Two strictly correlated electrons in a dome-shaped dot

In the continuous plane, two electrons have a density ρ ∝ (1 − r²/4) for r < 2. Pairs at distance d repel with w = 1/d − 1/√(d² + 16). V is the least mean repulsion of any plan, a joint distribution of the two positions with density ρ.

Bounds on the repulsion are rounded outwards (lower ones down, upper ones up). Gaps come from the printed numbers.

The distance is at most r₁ + r₂, with equality on opposite sides of the centre. Its mean is therefore at most ∫rρ = 32/15, and as w is falling and convex, V ≥ w(∫rρ) ≥ 0.248. Convexity also makes it best to match small radii with large ones, since swapping partners brings two distances closer together whenever one pair has both larger radii. With N(r) the mean number within r, the optimal plan has N(r₁) = t and N(r₂) = 2 − t, for t uniform in (0, 1). The two radii meet at r = 1.08.

To bound its energy, cut t into K equal slices. Since w is convex, a pair's mean repulsion in a slice is at least w at its mean distance (Jensen), and at most the chord of w there, drawn across all distances that the positions' ranges allow (w at the least, if they are unbounded). For K = 5, with the chords from unrounded radii:
t | inner radius | outer radius | mean distance | repulsion ≥ | ≤
0 to 0.2 | 0 to 0.453 | 1.65 to 2.00 | 0.3005 + 1.775 | 0.2599 | 0.2793
0.2 to 0.4 | 0.453 to 0.650 | 1.49 to 1.65 | 0.5563 + 1.567 | 0.2501 | 0.2537
0.4 to 0.6 | 0.650 to 0.808 | 1.35 to 1.49 | 0.73106 + 1.4148 | 0.2457 | 0.2481
0.6 to 0.8 | 0.808 to 0.950 | 1.21 to 1.35 | 0.8799 + 1.278 | 0.2433 | 0.2453
0.8 to 1 | 0.950 to 1.08 | 1.08 to 1.21 | 1.0164 + 1.1475 | 0.2422 | 0.2440

Averaging over the slices, with the last upper bound standing for V in gap/V:
K | V ≥ | V ≤ | gap/V | time
1 | 0.248 | 0.391 | 58% | <0.01 s
2 | 0.248 | 0.282 | 14% | <0.01 s
5 | 0.24824 | 0.25408 | 2.4% | <0.01 s
20 | 0.24828 | 0.24872 | 0.18% | 0.02 s
100 | 0.2482873 | 0.2483083 | 0.0085% | 0.06 s
500 | 0.24828741 | 0.24828854 | 0.00046% | 0.3 s

The dual certificate is the Kantorovich potential u, with u′(r) = w′(r + f), where f is the partner's radius, and u(∞) = 0. Then u(r₁) + u(r₂) − w(d) is greatest on the plan, where it equals 0.680, so V = ∫ρu − 0.680. Uncertified values:
r | N(r) | f | w(r + f) | u(r) | u(f)
0.1 | 0.010 | 1.93 | 0.270 | 0.658 | 0.293
0.22 | 0.048 | 1.838 | 0.264 | 0.632 | 0.312
0.39 | 0.149 | 1.705 | 0.256 | 0.596 | 0.340
0.56 | 0.301 | 1.564 | 0.250 | 0.562 | 0.368
0.69 | 0.448 | 1.45 | 0.247 | 0.537 | 0.390
0.81 | 0.602 | 1.343 | 0.244 | 0.513 | 0.411
0.92 | 0.757 | 1.24 | 0.243 | 0.492 | 0.431
1 | 0.875 | 1.164 | 0.242 | 0.477 | 0.446
1.1 | 1.027 | 1.065 | 0.242 | 0.458 | 0.465
1.3 | 1.333 | 0.857 | 0.244 | 0.420 | 0.504
1.5 | 1.617 | 0.635 | 0.248 | 0.381 | 0.547
1.7 | 1.846 | 0.396 | 0.256 | 0.341 | 0.595